From D towards DQG, one inequality at a time: XeN⁺, (12e, 8o)

The bond length is set to 1.97 Å. H is the Coulomb Hamiltonian of 12 electrons in the 8 natural orbitals of a ¹A₂ CASSCF/def2-TZVP (core potential on Xe) solution, with 10 inner orbitals (5 a₁, 1 a₂, 2 b₁, 2 b₂) kept full. This finite model is defined by its integrals in double precision, and its lower bounds say nothing about the continuum.

Orbitals (C2v labels; main atomic weights):
1 (a₁): Xe 5sσ
2 (a₁): σ on N; N 2s 86%, Xe 5p 8%
3 (b₁), 4 (b₂): Xe 5pπ
5 (a₁): σ; Xe 5p 51%, N 2p 42%
6 (b₁), 7 (b₂): N 2pπ
8 (a₁): σ*; N 2p 53%, Xe 5p 37%

The determinant Φ with occupations |22222200⟩ lies at −382.1621 hartree. E is H's lowest singlet eigenvalue, in millihartree (mEh) from there, and −E will be called the correlation energy. Starting from the D lower bound, how much does each short violated inequality of type Q or G buy?

Energy bounds are rounded outwards (lower ones down, upper ones up). The gaps and percentages that follow come from the printed numbers.

⟨H⟩ is linear in the one- and two-electron density matrices (the moments), so its minimum under conditions that every state obeys is a lower bound, here certified in interval arithmetic. The minimizing moments are called the optimum. With annihilators a, occupations n = a†a and their total N, ⟨B†B⟩ ≥ 0 for any linear combination B of monomials aa (D), a†a† (Q) or a†a (G). The moments are spin-invariant, and obey the sum rules ⟨X(N − 12)⟩ = ⟨XS_z⟩ = 0 for X = 1 or a†a.

Full CI (72 ¹A₂ functions) gives a state Ψ with the leading weights |22222110⟩ 0.951, |22220112⟩ 0.024, |22121211⟩ 0.0088, |22211121⟩ 0.0088, |22112220⟩ 0.0020, |20222112⟩ 0.0018 and occupations 2.000, 1.996, 1.987, 1.987, 1.930, 1.013, 1.013, 0.076. By symmetry Φ has no weight in it, so the correlation energy here includes a change of configuration. Ψ proves E ≤ −83.091 and is numerically exact, so a lower bound's gap to that is its own slack. D gives E ≥ −12890.3, a gap of 15413% of the correlation energy, and DQG gives E ≥ −84.932 (2.2%, in 0.3 s). Each step below finds a few monomials that expose a violation in the last optimum, imposes the condition on all their combinations (a small block of its matrix), and minimizes again. Progress is given as a share of the way from D to DQG. Moments are uncertified, and those of the D optimum include the occupations 5.253, 5.851, 0.042, 0.042, 0.552, 0.042, 0.042, 0.175.

Step 1. The optimum violates G on orbitals 1 [Xe 5sσ] and 2 [σ on N]. For B = a†₂↑a₁↑, B†B = n₁↑(1−n₂↑) = n₁↑ − n₁↑n₂↑ has the mean 0.002 in Ψ, but −10.498 in that optimum. Then E ≥ −11115.3, up by 1775.0, and 14% of the way.

Step 2. The optimum violates G on orbitals 1 [Xe 5sσ] and 5 [σ]. For B = a†₁↑a₅↑, B†B = (1−n₁↑)n₅↑ = n₅↑ − n₁↑n₅↑ has the rounded mean 0.000 in Ψ, but −5.041 in that optimum. Then E ≥ −10439.0, up by 676.3, and 19% of the way.

Step 3. The optimum violates G on orbitals 1 [Xe 5sσ] and 6 [N 2pπ]. For B = a†₁↑a₆↓, B†B = (1−n₁↑)n₆↓ = n₆↓ − n₁↑n₆↓ has the rounded mean 0.000 in Ψ, but −2.868 in that optimum. Then E ≥ −10425.3, up by 13.7, and 19% of the way.

Step 4. The optimum violates G on orbitals 1 [Xe 5sσ] and 7 [N 2pπ]. For B = a†₁↑a₇↓, B†B = (1−n₁↑)n₇↓ = n₇↓ − n₁↑n₇↓ has the rounded mean 0.000 in Ψ, but −6.154 in that optimum. Then E ≥ −9840.3, up by 585.0, and 24% of the way.

Step 5. The optimum violates G on orbitals 2 [σ on N] and 5 [σ]. For B = a†₂↑a₅↑, B†B = (1−n₂↑)n₅↑ = n₅↑ − n₂↑n₅↑ has the mean 0.002 in Ψ, but −2.504 in that optimum. Then E ≥ −9776.0, up by 64.3, and 24% of the way.

Step 6. The optimum violates G on orbitals 1 [Xe 5sσ] and 2 [σ on N]. For B = a†₂↑a₁↓, B†B = n₁↓(1−n₂↑) = n₁↓ − n₁↓n₂↑ has the mean 0.002 in Ψ, but −2.070 in that optimum. Then E ≥ −9540.3, up by 235.7, and 26% of the way.

Step 7. The optimum violates G on orbitals 1 [Xe 5sσ] and 8 [σ*]. For B = a†₁↑a₈↓, B†B = (1−n₁↑)n₈↓ = n₈↓ − n₁↑n₈↓ has the rounded mean 0.000 in Ψ, but −2.111 in that optimum. Then E ≥ −9229.2, up by 311.1, and 29% of the way.

Step 8. The optimum violates G on orbitals 5 [σ] and 8 [σ*]. For B = a†₅↑a₈↑, B†B = (1−n₅↑)n₈↑ = n₈↑ − n₅↑n₈↑ has the mean 0.035 in Ψ, but −1.562 in that optimum. Then E ≥ −9133.7, up by 95.5, and 29% of the way.

Step 9. The optimum violates G on orbitals 1 [Xe 5sσ] and 2 [σ on N]. Take B₁ = a†₁↑a₂↓ and B₂ = a†₂↑a₁↓.
rounded mean of | Ψ | after step 8
B₁†B₁ = (1−n₁↑)n₂↓ = n₂↓ − n₁↑n₂↓ | 0.000 | 0.320
B₂†B₂ = n₁↓(1−n₂↑) = n₁↓ − n₁↓n₂↑ | 0.002 | 0.000
B₁†B₂ = a†₂↓a₁↑a†₂↑a₁↓ = −a†₂↑a†₂↓a₁↓a₁↑ | −0.001 | 2.229
For B = B₁ − B₂, the last column gives ⟨B†B⟩ = 0.320 + 0.000 − 2×2.229 = −4.138, against 0.004 in Ψ. Then E ≥ −8990.7, up by 143.0, and 30% of the way.

Step 10. The optimum violates G on orbitals 2 [σ on N] and 4 [Xe 5pπ]. For B = a†₂↑a₄↓, B†B = (1−n₂↑)n₄↓ = n₄↓ − n₂↑n₄↓ has the mean 0.002 in Ψ, but −2.802 in that optimum. Then E ≥ −8988.2, up by 2.5, and 30% of the way.

Some later steps, taken in the same way:
step | type | the block's lowest eigenvalue | E ≥ | of the way | gap over −E
15 | G | −1.1 | −8235.9 | 36% | 9812%
20 | G | −1.2 | −7912.7 | 39% | 9423%
30 | G | −0.72 | −7549.5 | 42% | 8986%
40 | G | −0.77 | −7219.4 | 44% | 8589%

At step 10, withdrawing the block of step 1, 2, 3, 4, 5, 6, 7, 8, 9 or 10 would cost 26.8, 761.7, 1055.7, 813.2, 251.7, under 0.1, 173.0, 133.2, 144.2 or 2.5 mEh. After step 40, the whole matrices still have an eigenvalue of −1.0 in Q and −7.4 in G.